Quantum bond vibrations in a C₁₅H₁₁⁺ skeleton with one five-membered ring, one six-membered ring and one eight-membered ring

In a Su–Schrieffer–Heeger model without Coulomb terms, 14 π electrons in all, each of spin ½, move on 15 carbon atoms, bonded along 1–2–3–4–5–6–7–8–9–1, 2–7, 4–15–14–13–12–11–10–5. The one-electron matrix h has −t on each of the 17 bonds, and each t is the coordinate of its own untruncated oscillator, with the potential (t − 1)²/κ and the quantum ω. In units of an unstrained bond's hopping, κ = 0.5 and ω = 0.1. Enclose the ground energy E, counted from the free oscillators' zero-point energy.

Bounds are rounded outwards (lower ones down, upper ones up), and both terms of a bond's energy are rounded so as to lower it. The tables' gaps come from the printed numbers.

At t = 1, det(x + h) = (x − 2)(x³ − 3x + 1)(x⁴ + 3x³ − 4x − 1)(x⁷ − x⁶ − 7x⁵ + 4x⁴ + 14x³ − 4x² − 7x + 1). The occupied Hückel levels are −2.417, −2.000, −1.590, −1.532, −1.095, −0.888, −0.347, which before rounding give −19.739. A Lewis structure that doubles 2–3, 4–15, 5–10, 6–7, 8–9, 11–12, 13–14, at t = 1.5, gives E ≤ −7·2.5 = −17.5.

At any geometry the electrons' energy is at least −tr|X| − μ, with X = h − μ, and tr|X| ≤ tr(A + XA⁻¹X)/2 for every matrix A > 0. That is quadratic in the t's, so H lies above a set of softened harmonic oscillators. For μ = 0 and a diagonal A, each atom adds −A/2. A bond gains −ct², with c the mean of 1/A on its two atoms, and its ground energy is −c/(1 − κc) + (ω/2)(√(1 − κc) − 1).
A = 2, as in McClelland's bound, gives E ≥ −15·1 − 17(0.6667 + 0.0067) = −26.4478. Better, take A = 1.9 on the eleven atoms with two bonds and 2.3 on the four atoms with three bonds:
seven bonds of type 2–2: c = 10/19, 1 − κc = 14/19, energy −0.7143 − 0.0071
eight bonds of type 2–3: c = 210/437, 1 − κc = 332/437, energy −0.6326 − 0.0065
two bonds of type 3–3: c = 10/23, 1 − κc = 18/23, energy −0.5556 − 0.0058
So E ≥ −(11·1.9 + 4·2.3)/2 − 7·0.7214 − 8·0.6391 − 2·0.5614 = −26.3354.

From above, relaxing the bonds to t = 1 + κp, with p the bond order, moves the levels to −3.08, −2.57, −2.05, −2.02, −1.46, −1.13, −0.49, at an elastic cost of 2.955. From the unrounded levels, that determinant gives E ≤ −22.680, and mixing in states with one phonon and one electron–hole pair gives E ≤ −22.733 (30 ms). The unrounded levels' HOMO–LUMO gap goes from 0.210 to 0.397. The tables give upper minus lower bound relative to the upper bound's gain over Hückel, here 2.994. The choice A = |X|, with μ at the Fermi level, makes the inequality exact at one geometry. At the relaxed one its diagonal is 1.58, 1.99, 1.63, 1.99, 1.99, 1.63, 1.99, 1.58, 1.71, 1.59, 1.69, 1.65, 1.65, 1.69, 1.59. The first two rows are worked above, and the last bound is a separate certificate with a full matrix A.
A | E ≥ | gap
a number | −26.4478 | 124%
by number of bonds | −26.3354 | 120%
|X| with every t ≈ 1.29 | no bound: the oscillators are unstable | undefined
|X| at the relaxed geometry | no bound: the oscillators are unstable | undefined
optimized (10 ms) | −22.981 | 8.3%

The optimized A leaves frequencies of 0.44 to 0.88 times ω. Against the determinant it loses 0.301, 11% of that in the potential's minimum and 89% in zero-point energy, while the phonon admixture gains 0.053. Uncertified:
bonds | Hückel p | relaxed t | mean t in the lower bound
1–2, 7–8 | 0.58 | 1.29 | 1.27
1–9, 8–9 | 0.65 | 1.32 | 1.32
2–3, 6–7 | 0.61 | 1.31 | 1.31
2–7 | 0.39 | 1.18 | 1.20
3–4, 5–6 | 0.61 | 1.30 | 1.30
4–5 | 0.35 | 1.16 | 1.19
4–15, 5–10 | 0.60 | 1.32 | 1.28
10–11, 14–15 | 0.56 | 1.27 | 1.30
11–12, 13–14 | 0.69 | 1.36 | 1.32
12–13 | 0.53 | 1.25 | 1.29

one change | range of relaxed t | E ≥, relaxed A | E ≥, optimized A | E ≤ | gap
ω = 0.03 | as above | unstable | −22.781 | −22.697 | 2.8%
ω = 0.3 | as above | unstable | −23.453 | −22.817 | 21%
ω = 0.5 | as above | unstable | −23.857 | −22.886 | 31%
ω = 1 | as above | unstable | −24.743 | −23.018 | 53%
κ = 0.1 | 1.03 to 1.07 | −20.404 | −20.400 | −20.338 | 10%
κ = 0.2 | 1.07 to 1.14 | −21.063 | −21.051 | −20.937 | 9.5%
κ = 0.3 | 1.10 to 1.21 | −21.719 | −21.697 | −21.536 | 9.0%
κ = 1.2 | 1.31 to 1.93 | unstable | −27.524 | −26.938 | 8.1%
κ = 1.5 | 1.36 to 2.22 | unstable | −29.528 | −28.757 | 8.5%